Boundary terms in a cluster bound for the Hubbard model on the anisotropic triangular lattice at n = 8/5

Spin-½ electrons move on an infinite two-dimensional lattice. The bond vectors, in the lattice basis, are of two types:
  α (sides): (1,0), (0,1), with t = 1
  β (one diagonal): (1,1), with t = 0.5
Each site has six bonds.

  H = −Σ_bonds t T_ij + Σ_sites U d_i,

with T_ij = Σ_σ (c†_iσ c_jσ + h.c.), n_i = n_i↑ + n_i↓ and d_i = n_i↑ n_i↓. Here U = 12. There are n = 8/5 electrons per site, and e is the ground-state energy per site.

Take the cluster 00 01 10 11 12 21, with sites numbered 1 to 6 in that order. Sites are named by position, so 10 is the site at (1,0). Which equalities between the means of equivalent operators raise its lower bound on e most, starting from equal weights?

Bounds are rounded outwards (lower ones down, upper ones up). Gaps and percentages come from the printed numbers.

Averaging a ground state over the lattice's symmetries keeps its energy and gives equivalent terms equal means. So if a cluster operator h has the same total coefficient, for each type of term, as one cell of H − μ Σ n_i, then e − 1.6μ = ⟨h⟩, which is at least the lowest level λ of h over all sectors of particle number and Sᶻ. Each bound has its own best μ, and a cluster's means refer to a mixture of the lowest states of h with the right density. The cluster has the bonds α 12 13 24 34 45 46, β 14 25 36. Equal weights give
  h = −(1/3)(T_12 + T_13 + T_24 + T_34 + T_45 + T_46) − (1/6)(T_14 + T_25 + T_36) + 2(d_1 + d_2 + d_3 + d_4 + d_5 + d_6) − μ[(1/6)(n_1 + n_2 + n_3 + n_4 + n_5 + n_6)],
and e ≥ 6.0287 at μ ≈ 13.49. The largest sector has 400 states. Some of the means that should agree are (uncertified)
  d_1 0.534, d_2 0.535, d_4 0.420, d_5 0.807;
  T_12 0.821, T_24 0.672, T_45 0.557;
  T_14 −0.457, T_25 −0.126;
  n_1 1.527, n_2 1.526, n_4 1.406, n_5 1.807.

Upper bounds come from trial states. Uncorrelated sites, filled at random so as to minimize just the on-site terms, have energy 7.2. A Hartree–Fock state (local spins up to 0.20, a net spin of 0.20 per site) gives e ≤ 6.4208. Separate strips holding 5/6 of the bonds, in matrix-product states of bond dimension 120, give e ≤ 6.4166. A gap is the distance from a lower bound to 6.4166, relative to the energy 7.2 − 6.4166 = 0.7834 gained over the uncorrelated sites.

If operators F and G are equivalent in the lattice, a multiple of F − G may be added to h, and the best one forces ⟨F⟩ = ⟨G⟩. Below, operators are averaged over the permutations generated by (2 3)(5 6). We write S_i for the spin at i and X_ij = Σ_σ (c†_iσ c_jσ + h.c.) n_i,−σ. For the five types of operator whose means disagree most, among simple ones on up to three orbitals, imposing just the most violated relation gives
  n_4 n_5 n_6 − n_2 n_3 n_4, with mean 1.212: e ≥ 6.0419;
  n_5 n_6 − n_2 n_3, with mean 0.934: e ≥ 6.0482;
  n_2 T_56 − n_5 T_23, with mean 0.779: e ≥ 6.0458;
  n_2 n_5 n_6 − n_2 n_3 n_5, with mean 0.777: e ≥ 6.0471;
  n_2 n_4 n_5 − n_1 n_2 n_4, with mean 0.647: e ≥ 6.0529.
Each step below makes such trials and keeps the best, reoptimizing all coefficients. An arrow is a translation, and ~ another symmetry.
step | F | G | their sites | ⟨F⟩, ⟨G⟩ before | both after | lower bound | its rise as a share of the starting gap
1 | n_2 n_4 n_5 | n_1 n_2 n_4 | 01 11 12 ~ 00 01 11 | 3.662, 3.015 | 3.567 | 6.0529 | 6.2%
2 | n_2 d_5 | n_1 d_4 | 01 12 → 00 11 | 1.061, 0.738 | 0.982 | 6.0807 | 7.2%
3 | n_2 T_13 | n_2 T_34 | 01 00 10 ~ 01 10 11 | 1.217, 0.775 | 1.110 | 6.1030 | 5.7%
4 | n_5 n_6 | n_2 n_3 | 12 21 → 01 10 | 2.762, 2.144 | 2.482 | 6.1212 | 4.7%
5 | n_4 T_25 | n_2 T_14 | 11 01 12 ~ 01 00 11 | −0.297, −0.599 | −0.389 | 6.1268 | 1.4%
6 | X_54 | X_42 | 12 11 ~ 11 01 | 0.617, 0.521 | 0.548 | 6.1358 | 2.3%
7 | X_12 | X_45 | 00 01 → 11 12 | 0.577, 0.517 | 0.532 | 6.1486 | 3.3%
8 | n_4 S_5·S_6 | n_1 S_2·S_3 | 11 12 21 → 00 01 10 | −0.072, −0.125 | −0.098 | 6.1501 | 0.4%
9 | n_1 S_2·S_4 | n_2 S_4·S_5 | 00 01 11 ~ 01 11 12 | −0.010, −0.034 | −0.018 | 6.1529 | 0.7%

At step 2 the largest mismatch, 0.418 between n_1 n_2 n_3 and n_2 n_3 n_4, would have gained 0.0143, against 0.0278 for the one kept. Steps 1, 2, 3, 4, 5, 6, 7, 8 and 9 bring in operators that h did not contain. Rounded to three decimals, the final certificate, at μ = 13.5, adds to h
  −0.108(n_2 n_4 n_5 − n_1 n_2 n_4) + 0.277(n_2 d_5 − n_1 d_4) − 0.03(n_2 T_13 − n_2 T_34) + 0.04(n_5 n_6 − n_2 n_3) + 0.042(n_4 T_25 − n_2 T_14) + 0.356(X_54 − X_42) + 0.408(X_12 − X_45) + 0.07(n_4 S_5·S_6 − n_1 S_2·S_3) + 0.24(n_1 S_2·S_4 − n_2 S_4·S_5).
With 0, 1, 2, … electrons the lowest levels are about 0.00, −3.17, −6.22, −8.51, −10.73, −12.73, −14.44, −15.18, −15.428, −15.447, −15.447, −15.35, −15.00. The proved minimum gives e ≥ −15.4473 + 13.5 × 1.6 = 6.1527. A separate certificate, not shown, has less rounded coefficients, and its own minimum over all particle numbers gives 6.1529.

Optimizing the weights of H's terms imposes 9 relations and gives 6.1533. Whole families, with P_ij = c†_i↑ c†_i↓ c_j↓ c_j↑ + h.c., Y_ij = Σ_σ (c†_iσ c_jσ + h.c.)(n_i,−σ − n_j,−σ)², S_ij = ½ c†_i σ c_j + h.c. (σ being the Pauli matrices) and R_kij = c†_k↑ c†_k↓ (c_i↓ c_j↑ + c_j↓ c_i↑) + h.c., add to that:
family | more relations | lower bound | share of that gap closed
+ S_k·S_ij | 15 | 6.1581 | 1.8%
+ d_k T_ij | 15 | 6.1576 | 1.6%
+ n_k T_ij | 15 | 6.1574 | 1.6%
+ d_k S_i·S_j | 15 | 6.1572 | 1.5%
+ n_k S_i·S_j | 15 | 6.1572 | 1.5%
+ X_ij | 11 | 6.1566 | 1.3%
+ S_i·S_j | 4 | 6.1556 | 0.9%
+ R_kij | 15 | 6.1551 | 0.7%
+ n_k n_i n_j | 5 | 6.1546 | 0.5%
+ n_i d_j | 11 | 6.1546 | 0.5%
+ Y_ij | 4 | 6.1546 | 0.5%
+ d_i d_j | 4 | 6.1542 | 0.3%
+ n_i n_j | 4 | 6.1542 | 0.3%
+ T_ij | 1 | 6.1536 | 0.1%
+ P_ij | 4 | 6.1536 | 0.1%
+ the families on up to two orbitals together | 43 | 6.1601 | 2.6%
+ the families on up to three orbitals together | 138 | 6.1640 | 4.1%
The first eight families' largest mismatches at the optimized weights are S_4·S_23 −0.016 against S_4·S_56 −0.034; d_4 T_56 −0.471 against d_4 T_23 −0.502; n_4 T_56 −1.095 against n_4 T_23 −1.165; d_4 S_5·S_6 −0.026 against d_1 S_2·S_3 −0.045; n_4 S_5·S_6 −0.056 against n_1 S_2·S_3 −0.095; X_56 −0.594 against X_23 −0.628; S_5·S_6 −0.029 against S_2·S_3 −0.050; R_123 0.027 against R_423 0.023.
The last row took 20 s from a warm start, and the nine chosen relations reach 92% of its gain over their starting point.

The gap 0.2526 of the best bound splits among the terms of H by the difference of their uncertified means:
term | coefficient per site | mean in the bound | in the best trial state | part of the gap
d_i | 12 | 0.60316 | 0.60290 | −0.003
T_ij on α bonds | −2 | 0.55944 | 0.44109 | 0.237
T_ij on β bonds | −0.5 | −0.09000 | −0.12792 | 0.019

Result: 6.1640 ≤ e ≤ 6.4166, a gap of 32%. The lower bound comes from adding the families on up to three orbitals together, by a separate certificate that is not shown.